14 free fermions in a polyomino of 16 squares

· · · A B · ·
· · · C D E F
· G · H I · ·
J K L M N O ·
· · · · · P ·

A to P are unit squares. Spinless fermions fill the lowest 14 levels λₙ of the continuum −∇² in their union, which has hard walls. Bound each level and the total energy. How evenly do they spread?

Bounds are rounded outwards (lower ones down, upper ones up). Gaps and percentages come from the printed bounds.

With area 16, the Li–Yau bound on the sum is 2π×14²/16 ≥ 76.96. Cutting the region into rectangles, and freeing each side that isn't entirely wall, lowers every level. A rectangle's levels are π² times the sum of (half-waves/length)² along x and y:

piece | size | hard on | levels/π²
ABCDHIMN | 2×4 | bottom, top | 0 + (1/4)² = 1/16; 0 + (1/2)² = 1/4; (1/2)² + (1/4)² = 5/16; (1/2)² + (1/2)² = 1/2; 0 + (3/4)² = 9/16; (1/2)² + (3/4)² = 13/16; 0 + 1 = 1; 1 + (1/4)² = 17/16; (1/2)² + 1 = 5/4; 1 + (1/2)² = 5/4; too high: 0 + (5/4)² = 25/16
EF | 2×1 | right, bottom, top | (1/4)² + 1 = 17/16; too high: (3/4)² + 1 = 25/16
G | 1×1 | left, right, top | 1 + (1/2)² = 5/4; too high: 1 + (3/2)² = 13/4
J | 1×1 | left, bottom, top | (1/2)² + 1 = 5/4; too high: (3/2)² + 1 = 13/4
K | 1×1 | bottom | 0 + (1/2)² = 1/4; 1 + (1/2)² = 5/4; too high: 0 + (3/2)² = 9/4
L | 1×1 | bottom, top | 0 + 1 = 1; too high: 1 + 1 = 2
OP | 1×2 | right, bottom, top | (1/2)² + (1/2)² = 1/2; (1/2)² + 1 = 5/4; too high: (1/2)² + (3/2)² = 5/2

Hard partitions raise every level:

piece | size | levels/π²
ABCDHIMN | 2×4 | (1/2)² + (1/4)² = 5/16; (1/2)² + (1/2)² = 1/2; (1/2)² + (3/4)² = 13/16; 1 + (1/4)² = 17/16; (1/2)² + 1 = 5/4; 1 + (1/2)² = 5/4; 1 + (3/4)² = 25/16; (1/2)² + (5/4)² = 29/16; 1 + 1 = 2; too high: (3/2)² + (1/4)² = 37/16
EF | 2×1 | (1/2)² + 1 = 5/4; 1 + 1 = 2; too high: (3/2)² + 1 = 13/4
G | 1×1 | 1 + 1 = 2; too high: 1 + 2² = 5
JKL | 3×1 | (1/3)² + 1 = 10/9; (2/3)² + 1 = 13/9; 1 + 1 = 2; too high: (4/3)² + 1 = 25/9
OP | 1×2 | 1 + (1/2)² = 5/4; 1 + 1 = 2; too high: 1 + (3/2)² = 13/4

Crouzeix–Raviart levels μₙ on triangles of diameter at most h give 1/λₙ ≤ 1/μₙ + (0.1893h)² (Liu). This proves λ₁₇ ≥ 19.3, which lets the Lehmann–Goerisch method turn 16 piecewise polynomial Ritz functions into lower bounds. Level by level, there are four lower bounds and two upper ones:

n | ≥ cut | ≥ enclosing 7×5 box | ≥ Liu | ≥ Lehmann | ≤ Ritz | ≤ partitioned
1 | 0.61 | 0.59 | 2.81 | 2.83265 | 2.83267 | 3.09
2 | 2.46 | 1.20 | 4.52 | 4.56756 | 4.56758 | 4.94
3 | 2.46 | 1.78 | 7.46 | 7.54017 | 7.54020 | 8.02
4 | 3.08 | 2.20 | 7.92 | 8.08526 | 8.08535 | 10.49
5 | 4.93 | 2.38 | 8.51 | 8.66326 | 8.66334 | 10.97
6 | 4.93 | 3.39 | 9.19 | 9.35088 | 9.35096 | 12.34
7 | 5.55 | 3.61 | 10.55 | 10.69626 | 10.69633 | 12.34
8 | 8.01 | 3.75 | 11.87 | 11.99640 | 11.99646 | 12.34
9 | 9.86 | 4.35 | 12.11 | 12.25309 | 12.25316 | 12.34
10 | 9.86 | 4.80 | 12.85 | 13.02990 | 13.02998 | 14.26
11 | 10.48 | 5.36 | 14.18 | 14.41964 | 14.41976 | 15.43
12 | 10.48 | 5.43 | 14.89 | 15.12005 | 15.12014 | 17.89
13 | 12.33 | 6.51 | 15.69 | 15.95301 | 15.95329 | 19.74
14 | 12.33 | 6.61 | 16.35 | 16.62983 | 16.63017 | 19.74

Below, bracketing sums the cut and partitioned columns, and the finer Liu row and the last row sum theirs. The other rows are separate runs. Rows with a polynomial degree use Lehmann–Goerisch and Ritz, on meshes that are plain or graded towards the re-entrant corners. Liu's totals are compared with the last upper bound.

method | size | total ≥ | total ≤ | gap/upper | time
bracketing | 7 and 5 pieces | 97 | 174 | 44% | –
Liu, h = 0.50 | 356 edges | 125.9 | – | 17% | 70 ms
Liu, h = 0.13 | 6032 edges | 148.9 | – | 1.5% | 0.9 s
degree 2 | 101 functions | no bound, as Ritz value 16 is 19.92 | 159.4 | – | 9 ms
degree 3 | 247 functions | 147.9 | 152.2 | 2.8% | 30 ms
degree 3, graded | 961 functions | 150.43 | 151.36 | 0.61% | 90 ms
degree 5, graded | 4791 functions | 151.1379 | 151.1394 | 0.00099% | 0.5 s

A uniform gas would have 0.875 particles per unit area. The trial determinant has these densities, uncertified:

   ·    ·    · 0.81 0.78    ·    ·
   ·    ·    · 0.98 1.26 0.87 0.65
   · 0.67    · 1.02 1.02    ·    ·
0.67 1.00 0.87 1.00 0.99 0.78    ·
   ·    ·    ·    ·    · 0.63    ·